5 + 4 unequal charges on the sphere S² with the inverse-cube repulsion 1/r³

9 classical particles lie on the unit sphere in ℝ³: 5 of kind A with charge q = 1 and 4 of kind B with charge q = 3. A pair at chord distance r has the energy qq′ times 1/r³. Enclose the lowest total energy E₀.

Bounds are rounded outwards (lower ones down, upper ones up). Unless stated otherwise, gaps come from the printed bounds, and shares of the gap are rounded so that they add up.

With t = x·y = 1 − r²/2, two unit charges have f(t) = 1/(2 − 2t)^(3/2). The zonal polynomials of S² are P₁ = t, P₂ = (3t² − 1)/2, P₃ = (5t³ − 3t)/2, P₄ = (35t⁴ − 30t² + 3)/8, … By the addition theorem, Σ_ij z_i z_j P_k(t_ij) ≥ 0 for any weights z.

First take z = q. Then any h = Σ c_k P_k ≤ f with c₁, c₂, … ≥ 0 gives E₀ ≥ [289c₀ − 41h(1)]/2, as Σq = 17 and Σq² = 41. That is the Delsarte–Yudin problem for M = 289/41 ≈ 7.049 equal particles. If their low multipoles vanished, a particle's partners would have Σ t^j = M⟨t^j⟩ − 1, with the uniform average ⟨t^j⟩, that is −1, 1.3496, −1, 0.4098, … The best h of degree m touches f at the nodes t of their Gauss or Radau rule, with weights w, and proves 20.5 Σ w f. The table uses the unrounded t and w.
m | t (w) | f(t) | lower bound
1 | −0.165 (6.05) | 0.2811 | 34.8
2 | −1 (1.33), 0.069 (4.72) | 0.1250, 0.3937 | 41.51
3 | −0.799 (1.98), 0.143 (4.07) | 0.1465, 0.4460 | 43.13

A single h touches f at the same t for all pairs, whatever their charges. Instead give pairs of the kinds a and b their own h_ab = c_ab + Σ G_k[a, b] P_k ≤ f. If the matrices G_k are positive semidefinite, each multipole term T_k = ½ Σ_ij q_i q_j G_k[a_i, a_j] P_k(t_ij) is nonnegative, and E is a constant plus Σ_pairs qq′(f − h_ab) + Σ T_k. A certificate of degree 3, checked in interval arithmetic, is
h_AA = 0.71454 + 1.2901 P₁ + 1.0426 P₂ + 0.5244 P₃
h_AB = 0.61619 + 0.8974 P₁ + 0.5691 P₂ + 0.1949 P₃
h_BB = 0.50858 + 0.6243 P₁ + 0.3107 P₂ + 0.0725 P₃
The G_k pass an exact positivity test, with determinants 8.3×10⁻⁵, 6.1×10⁻⁵, 3.3×10⁻⁵. The constant is qq′c_ab for each pair, less ½q² Σ_k G_k[a, a] for each particle:
E₀ ≥ 10 × 0.71454 + 60 × 0.61619 + 54 × 0.50858 − 2.5 × 2.8571 − 18 × 1.0075 = 46.30237.

Semidefinite programs give the best certificates. The middle columns are the dual optimum's nearest shell with at least 0.05 partners, as t (partners), and are uncertified.
degree | A around A | A around B | B around B | lower bound | seconds
1 | 0.007 (4) | −0.114 (5) | −0.249 (3) | 35.2 | 0.05
2 | 0.32 (2.27) | 0.148 (4.35) | −0.068 (2.15) | 42.88 | 0.08
3 | 0.506 (1.65) | 0.275 (3.46) | −0.046 (2.01) | 46.307 | 0.09
4 | 0.505 (1.58) | 0.286 (3.39) | −0.04 (1.99) | 46.509 | 0.1
7 | 0.489 (1.43) | 0.285 (3.52) | 0.012 (1.67) | 46.578 | 0.2
14 | 0.489 (1.43) | 0.285 (3.52) | 0.012 (1.67) | 46.579 | 0.4

The best of 800 numerical descents (point group C4v) has its nearest pairs in these ranges (up to four in a row).
pairs | t (partners) | energy of all such pairs
A around A | 0.55 (1.6), 0.1 (0.8), −0.74 (1.6) | 6.1083
A around B | 0.27 to 0.25 (3), −0.65 (2) | 24.2479
B around B | 0.06 (2), −0.87 (1) | 16.5402
So 46.579 ≤ E₀ ≤ 46.897. Relative to the upper bound, the gap is 8.0% with a single h of degree 3, and with matrices 25% at degree 1, 8.6% at 2, 1.3% at 3, 0.83% at 4, 0.68% at 7 and 0.68% at 14.

From unrounded values, the last gap comes from f − h on AA pairs (36%), T₁ (20%), T₅ (16%), f − h on BB pairs (11%) and other terms, each no larger (17% in all). In the degree-14 certificate, the top eigenvectors of G₁, G₂, …, times the charges, weight a B 2, 1.54, 0.97, 0.21, −1.04 times as much as an A, against the charge ratio 3.